A two-dimensional exciton with Rashba coupling in both bands

In effective atomic units, H = ½p² + 1.5(σ_xp_y − σ_yp_x) + 0.4(τ_xp_y − τ_yp_x) − 1/r describes the relative motion at zero total momentum, with Pauli matrices σ and τ for the two carriers and no exchange. Enclose E, the lowest level with J_z = L_z + (σ_z + τ_z)/2 = 0 and even parity under x → −x combined with σ_xτ_x, in the 2D continuum.

Bounds are rounded outwards (lower ones down, upper ones up), and each ε up to which W ≥ 0 is proved is rounded down. Gaps and percentages come from the printed numbers.

The mirror parity makes the two helicities equal, so the couplings add. Without the attraction, H₀ has in this sector the lowest band ½p² − √((1.9p_y)² + (1.9p_x)²). Its minimum is at |p| = 1.9, where the energy is E₀ = −1.9²/2 = −1.805. Below, a label (m, spin) stands for its normalized projection on the mirror sector, so that m = 0 with ↑↓ has the spinor (|↑↓⟩ + |↓↑⟩)/√2.

Absorbing the coupling into a matrix gauge field costs at most (3.61 + 3.61)/2, so the diamagnetic inequality gives E ≥ −2 − 3.61 = −5.61. Giving 0.255p² to the attraction puts its lowest level in this sector, n = 1/2, at −2/0.51. Then the band of H₀ − 0.255p² starts at −1.9²/0.98 = −361/98. Together, E ≥ −7.606. From above, the trial function e^(−λr) with n, m, spin = 1/2, 0, ↑↓ has ⟨H⟩ = 0.5λ² − 2λ, and λ = 2 gives E ≤ −2.

To prove E ≥ ε, show that H − ε has no negative eigenvalue. For a share t of the kinetic energy, write H − ε = [t(p² + λ²)/2 − 1/r] + W. The bracket is diagonal in the Sturmians, which are Coulomb functions with the common exponent λ and ⟨1/r⟩ = 1. Its entries are tλn − 1, with n = radial nodes + |m| + ½, so only the first few are negative. If W ≥ 0, then W ≥ WP(PWP)⁻¹PW for any projector P (Aronszajn), and with P on a few Sturmians that leaves a finite matrix. For one function φ, with w = ⟨s, Wφ⟩ on each Sturmian s, the determinant changes sign, so that one negative eigenvalue is lifted, if ⟨φ, Wφ⟩ + Σw²/(tλn − 1) < 0. Sturmians left out of a table have w = 0.

Take t = 0.38, λ = 3.5 and ε = −5.32. Then the band of H₀ − 0.19p² starts at −1.9²/1.24 = −361/124. That is at least ε + tλ²/2 = −2.9925, so W ≥ 0. For the single Sturmian φ with n, m, spin = 1/2, 0, ↑↓,
  Wφ = [1.085/r − 0.805 + 1.5(σ_xp_y − σ_yp_x) + 0.4(τ_xp_y − τ_yp_x)]φ.
The table has each operator's element between s and φ at λ = 1. By scaling, w is their sum with the weights −0.805/3.5 = −0.23, 1.5 and 0.4, plus 1.085 for s = φ.
s (n, m, spin) | overlap | σ_xp_y − σ_yp_x | τ_xp_y − τ_yp_x | w | tλn − 1 | w²/(tλn − 1)
1/2, 0, ↑↓ | 1/2 | 0 | 0 | 0.97000 | −0.335 | −2.8087
3/2, 0, ↑↓ | −1/2 | 0 | 0 | 0.11500 | 0.995 | 0.013291
3/2, 1, ↓↓ | 0 | √2/2 | √2/2 | 1.3435 | 0.995 | 1.8141
The last column and ⟨φ, Wφ⟩ = 0.97000 add up to −0.011 < 0. That lifts the bracket's only negative entry, so E ≥ −5.32.

A mixture φ = Σ c·s does better, at t = 0.46, λ = 2.5 and ε = −4.81. Then the band of H₀ − 0.23p² starts at −1.9²/1.08 = −361/108. That covers ε + tλ²/2 = −3.3725. With ⟨X⟩ for ⟨s, Xφ⟩ at λ = 2.5,
  w = ⟨s, Wφ⟩ = 1.35·n·c + 1.685⟨1⟩ + 1.5⟨σ_xp_y − σ_yp_x⟩ + 0.4⟨τ_xp_y − τ_yp_x⟩.
s (n, m, spin) | c | ⟨1⟩ | ⟨σ_xp_y − σ_yp_x⟩ | ⟨τ_xp_y − τ_yp_x⟩ | w | tλn − 1 | w²/(tλn − 1)
1/2, 0, ↑↓ | 20 | 3.6000 | −4.9497 | −4.9497 | 10.162 | −0.425 | −242.98
3/2, 0, ↑↓ | 2 | −2.40000 | −1.22474 | −1.22474 | −2.3210 | 0.725 | 7.4304
3/2, 1, ↓↓ | −7 | −3.85359 | 14.8492 | 14.8492 | 7.5452 | 0.725 | 78.524
5/2, 0, ↑↓ | −1 | −1.80000 | 4.94975 | 4.94975 | 2.9965 | 1.875 | 4.7888
5/2, 1, ↓↓ | −1 | 1.4249 | 2.4495 | 2.4495 | 3.6800 | 1.875 | 7.2226
7/2, 0, ↑↓ | 0 | 0.600000 | 1.22474 | 1.22474 | 3.3380 | 3.025 | 3.6834
7/2, 1, ↓↓ | 0 | 0.56569 | −1.7321 | −1.7321 | −2.3378 | 3.025 | 1.8067
Here Σ cw = 139.1 and the last column sums to −139.5. Their total is negative, so E ≥ −4.81.

Now P takes all Sturmians with n ≤ N. The upper bound is Rayleigh–Ritz's in the same shells, with its own λ, and both are checked in interval arithmetic.
N | functions | λ | t | lower | upper | gap/binding | seconds, given λ
1/2 | 1 | 3.5 | 0.38 | −5.31 | −2.0 | 1.1 | 0.007
3/2 | 3 | 3 | 0.406 | −4.869 | −4.56 | 0.10 | 0.009
5/2 | 5 | 3 | 0.398 | −4.792 | −4.737 | 0.019 | 0.009
9/2 | 9 | 3 | 0.396 | −4.77773 | −4.77667 | 3.6e-4 | 0.009
13/2 | 13 | 3 | 0.396 | −4.7774485 | −4.777429 | 6.6e-6 | 0.009
19/2 | 19 | 3 | 0.39 | −4.777443518 | −4.777443475 | 1.4e-8 | 0.008
The binding energy obeys 2.972443475 ≤ E₀ − E ≤ 2.972443518, and relative gaps use its lower end. The earlier lower bounds fall short of the best upper one by 28% (diamagnetic inequality), 95.2% (shared kinetic energy), 18% (one-function projection) and 1.1% (mixture).

Perturbation theory from −2 adds −3.61 (|m| = 1) at second order. Its total, −5.610, is below the best lower bound by 28% of the binding energy.

At N = 9/2 and λ = 3, a small t leaves more Sturmians with tλn < 1, and a large t makes W ≥ 0 fail sooner:
t | 1/(tλ) | W ≥ 0 is proved up to ε = | lower
0.04 | 8.33 | −2.061 | none found
0.1 | 3.33 | −2.456 | −4.790
0.2 | 1.67 | −3.157 | −4.7800
0.396 | 0.842 | −4.771 | −4.77773
0.69 | 0.483 | −8.928 | −8.93

The best Ritz function's moments (uncertified), with the first trial's in brackets, are ⟨1/r⟩ ≈ 4.68 (4.00), ⟨r⟩ ≈ 0.405 (0.500), ⟨σ_xp_y − σ_yp_x⟩ ≈ −2.57 (0), ⟨τ_xp_y − τ_yp_x⟩ ≈ −2.57 (0) and ⟨σ·τ⟩ ≈ 1.00 (1.00). The weights of abs(m) = 0 and 1 are 0.6756 and 0.3244.

Other levels, bounded the same way:
sector | level | lower | upper | level − E ≥ | ≤
J_z = 0, odd mirror parity | 1 | −3.0501 | −3.0500 | 1.7273 | 1.7275
J_z = 1 | 1 | −4.1949 | −4.1948 | 0.5825 | 0.5827
J_z = 2 | 1 | −2.5528 | −2.5527 | 2.2246 | 2.2248

The sector's lowest level of H + g(σ_xp_y − σ_yp_x) is concave in g, and its slope is the mean ⟨σ_xp_y − σ_yp_x⟩. So the chords between lower bounds at ±g and E ≤ −4.777443475 enclose that mean.
g | lower at g | lower at −g | mean ≥ | ≤
0.4 | −5.882476135 | −3.830503313 | −2.77 | −2.36
0.04 | −4.880916917 | −4.675547423 | −2.587 | −2.547
0.005 | −4.790291537 | −4.764620144 | −2.5697 | −2.5646